Rydberg blockade on a 20-site patch of the maple-leaf lattice, at detuning Δ = 6

20 atoms sit on a triangular grid of spacing 1 (dots are empty):
   .   1   .   2   .
 3   4   .   5   6   .
   7   8   .   9  10
 .   .  11  12  13  14
   .  15  16  17   .
 .   .   .  18  19   .
   .   .  20   .   .
A radius of 1.3 blockades 33 pairs. No such pair may be doubly excited. In units of half the Rabi frequency, H = −Σ σˣᵢ − Δk on the allowed configurations, where k counts excited atoms and Δ = 6. Bound the lowest energy E₀.

Bounds, including those on Hψ/ψ, ⟨k⟩ and the cliques' levels, are rounded outwards (lower ones down, upper ones up). Widths come from the printed bounds.

Keeping the blockade only inside the cliques {1}, {2,5,6}, {3}, {4,7,8}, {9,12}, {10,13,14}, {11,15,16}, {17,18,19}, {20} enlarges the space, which can only lower the energy. Each clique is then a superatom whose drive grows as √size, with lowest level −(6 + √(36 + 4×3))/2 > −6.465, −(6 + √(36 + 4×2))/2 > −6.317 and −(6 + √(36 + 4×1))/2 > −6.163, so E₀ ≥ −5×6.465 − 6.317 − 3×6.163 = −57.131.

Off-diagonal elements are ≤ 0, so E₀ ≥ min Hψ/ψ for any ψ > 0 (Barta). The N(k) configurations with k excitations leave at most F(k) atoms free to be excited. Take ψ = 2.2ᵏ. Then Hψ/ψ (last column) is lowest for an excited set that leaves the most free:
k | N | such a set | its free atoms | F | −k/2.2 − 6k − 2.2F ≥
0 | 1 | {} | {1…20} | 20 | −44
1 | 20 | {1} | {2,3,5…20} | 18 | −46.06
2 | 157 | {1,3} | {2,5,6,8…20} | 16 | −48.11
3 | 626 | {1,3,8} | {2,5,6,9,10,12…20} | 14 | −50.17
4 | 1376 | {1,3,8,15} | {2,5,6,9,10,12,13,14,17,18,19,20} | 12 | −52.22
5 | 1712 | {1,3,8,15,20} | {2,5,6,9,10,12,13,14,17,19} | 10 | −54.28
6 | 1204 | {1,3,8,15,19,20} | {2,5,6,9,10,12,13,14} | 8 | −56.33
7 | 471 | {1,2,3,8,15,19,20} | {9,10,12,13,14} | 5 | −56.19
8 | 96 | {1,3,8,12,14,15,19,20} | {2,5,6} | 3 | −58.24
9 | 8 | {1,2,3,8,9,14,15,17,20} | {} | 0 | −58.1
So this ψ gives E₀ ≥ −58.24. From above, ψ = 8ᵏ weights the rows by N×64ᵏ, mostly k = 7 (1.20%), k = 8 (15.59%) and k = 9 (83.16%). The unrounded weights give ⟨k⟩ ≥ 8.818, so E₀ ≤ −(6 + 2/8)⟨k⟩ ≤ −55.11.

Now let ψ be any function of k. Barta gives E₀ ≥ −57.93 if every ratio r(k) = ψ(k+1)/ψ(k) has F(k)r(k) ≤ 57.93 − 6k − k/r(k−1). Rounding each down:
  r(0) = 57.93/20 → 2.8965
  r(1) = (57.93 − 6 − 1/2.8965)/18 → 2.8658
  r(2) = (57.93 − 12 − 2/2.8658)/16 → 2.827
  r(3) = (57.93 − 18 − 3/2.827)/14 → 2.7763
  r(4) = (57.93 − 24 − 4/2.7763)/12 → 2.7074
  r(5) = (57.93 − 30 − 5/2.7074)/10 → 2.6083
  r(6) = (57.93 − 36 − 6/2.6083)/8 → 2.4537
  r(7) = (57.93 − 42 − 7/2.4537)/5 → 2.6154
  r(8) = (57.93 − 48 − 8/2.6154)/3 → 2.2903
and finally 57.93 − 54 − 9/2.2903 ≈ 0.00038 ≥ 0. This is a tridiagonal eigenproblem with squared off-diagonals (k+1)F(k) = 20, 36, 48, 56, 60, 60, 56, 40, 27. Rayleigh's upper bound replaces F(k) by its mean (k+1)N(k+1)/N(k), giving 20, 2²×157/20 ≈ 31.4, 3²×626/157 ≈ 35.9, 4²×1376/626 ≈ 35.2, 5²×1712/1376 ≈ 31.1, 6²×1204/1712 ≈ 25.3, 7²×471/1204 ≈ 19.2, 8²×96/471 ≈ 13.0, 9²×8/96 ≈ 6.75.

Barta's and Rayleigh's bounds, each optimized separately, with parameters counted after symmetry and widths relative to the 1.8703 that driving provably gains below −54:
  ψ(k), from the two tridiagonal eigenvalues (9 parameters): [−57.9297, −55.1182], 150%
  a factor per excited atom (20 parameters, 0.2 s): [−56.3404, −55.8411], 27%
  × a function of k (28 parameters, 0.3 s): [−56.2868, −55.8411], 24%
  × a factor per free atom (41 parameters, 2 s): [−55.9066, −55.8669], 2.1%
  × pair factors at distance 2 in the blockade graph (76 parameters, 16 s): [−55.8966, −55.8672], 1.6%
  eigenvector (all 5671 configurations): [−55.8704, −55.8703]

Eigenvectors also give E₀ ≥ −53.6959 at Δ = 5.75 and −58.0505 at 6.25. By concavity in Δ, the ground state's ⟨k⟩ lies between 4(55.8703 − 53.6959) = 8.6976 and 4(58.0505 − 55.8703) = 8.7208. So a measurement finds one of the 8 maximum independent sets with probability ≥ ⟨k⟩ − 8 ≥ 0.6976 (numerically 0.74).